Rydberg blockade on a 25-site patch of the maple-leaf lattice, at detuning Δ = 4

25 atoms sit on a triangular grid of spacing 1 (dots are empty):
 .   .   .   .   1   2   .   .
   .   .   3   4   5   .   .
 .   6   7   .   8   9  10  11
   .  12  13  14  15   .  16
17  18  19  20  21   .   .   .
   .   .   .  22   .   .   .
 .   .   .  23  24   .   .   .
   .   .   .  25   .   .   .
A radius of 1.9 blockades 75 pairs. No such pair may be doubly excited. In units of half the Rabi frequency, H = −Σ σˣᵢ − Δk on the allowed configurations, where k counts excited atoms and Δ = 4. Bound the lowest energy E₀.

Bounds, including those on Hψ/ψ, ⟨k⟩ and the cliques' levels, are rounded outwards (lower ones down, upper ones up). Widths come from the printed bounds.

Keeping the blockade only inside the cliques {1,3,4,8}, {2,5,9}, {6,7,12,13}, {10,11,16}, {14,15,20,21}, {17,18}, {19}, {22,23,24,25} enlarges the space, which can only lower the energy. Each clique is then a superatom whose drive grows as √size, with lowest level −(4 + √(16 + 4×4))/2 > −4.829, −(4 + √(16 + 4×3))/2 > −4.646, −(4 + √(16 + 4×2))/2 > −4.45 and −(4 + √(16 + 4×1))/2 > −4.237, so E₀ ≥ −4×4.829 − 2×4.646 − 4.45 − 4.237 = −37.295.

Off-diagonal elements are ≤ 0, so E₀ ≥ min Hψ/ψ for any ψ > 0 (Barta). The N(k) configurations with k excitations leave at most F(k) atoms free to be excited. Take ψ = 1.47ᵏ. Then Hψ/ψ (last column) is lowest for an excited set that leaves the most free:
k | N | such a set | its free atoms | F | −k/1.47 − 4k − 1.47F ≥
0 | 1 | {} | {1…25} | 25 | −36.75
1 | 25 | {11} | {1…9,12,13,14,15,17…25} | 22 | −37.03
2 | 225 | {11,17} | {1…9,13,14,15,19…25} | 19 | −37.3
3 | 937 | {6,11,17} | {1,2,4,5,8,9,14,15,19…25} | 15 | −36.1
4 | 1912 | {6,11,17,19} | {1,2,4,5,8,9,15,21,23,24,25} | 11 | −34.9
5 | 1861 | {6,11,17,19,23} | {1,2,4,5,8,9,15,21} | 8 | −35.17
6 | 784 | {6,11,17,19,21,23} | {1,2,4,5,9} | 5 | −35.44
7 | 109 | {1,6,9,11,17,19,21} | {23,25} | 2 | −35.71
8 | 2 | {1,6,9,11,17,19,21,23} | {} | 0 | −37.45
So this ψ gives E₀ ≥ −37.45. From above, ψ = 25ᵏ weights the rows by N×625ᵏ, mostly k = 7 (8.0%) and k = 8 (91.9%). The unrounded weights give ⟨k⟩ ≥ 7.918, so E₀ ≤ −(4 + 2/25)⟨k⟩ ≤ −32.30.

Now let ψ be any function of k. Barta gives E₀ ≥ −36.1 if every ratio r(k) = ψ(k+1)/ψ(k) has F(k)r(k) ≤ 36.1 − 4k − k/r(k−1). Rounding each down:
  r(0) = 36.1/25 → 1.444
  r(1) = (36.1 − 4 − 1/1.444)/22 → 1.427
  r(2) = (36.1 − 8 − 2/1.427)/19 → 1.405
  r(3) = (36.1 − 12 − 3/1.405)/15 → 1.464
  r(4) = (36.1 − 16 − 4/1.464)/11 → 1.578
  r(5) = (36.1 − 20 − 5/1.578)/8 → 1.616
  r(6) = (36.1 − 24 − 6/1.616)/5 → 1.677
  r(7) = (36.1 − 28 − 7/1.677)/2 → 1.962
and finally 36.1 − 32 − 8/1.962 ≈ 0.023 ≥ 0. This is a tridiagonal eigenproblem with squared off-diagonals (k+1)F(k) = 25, 44, 57, 60, 55, 48, 35, 16. Rayleigh's upper bound replaces F(k) by its mean (k+1)N(k+1)/N(k), giving 25, 2²×225/25 ≈ 36.0, 3²×937/225 ≈ 37.5, 4²×1912/937 ≈ 32.6, 5²×1861/1912 ≈ 24.3, 6²×784/1861 ≈ 15.2, 7²×109/784 ≈ 6.81, 8²×2/109 ≈ 1.17.

Barta's and Rayleigh's bounds, each optimized separately, with parameters counted after symmetry and widths relative to the 2.1089 that driving provably gains below −32:
  ψ(k), from the two tridiagonal eigenvalues (8 parameters): [−36.0904, −32.3489], 177%
  a factor per excited atom (25 parameters, 0.2 s): [−35.0113, −34.1086], 43%
  × a function of k (32 parameters, 0.2 s): [−34.3099, −34.1086], 9.5%
  × a factor per free atom (54 parameters, 3 s): [−34.1162, −34.1089], 0.35%
  eigenvector (all 5856 configurations): [−34.1090, −34.1089]

Eigenvectors also give E₀ ≥ −32.2328 at Δ = 3.75 and −35.9977 at 4.25. By concavity in Δ, the ground state's ⟨k⟩ lies between 4(34.1089 − 32.2328) = 7.5044 and 4(35.9977 − 34.1089) = 7.5552. So a measurement finds one of the 2 maximum independent sets with probability ≥ ⟨k⟩ − 7 ≥ 0.5044 (numerically 0.62).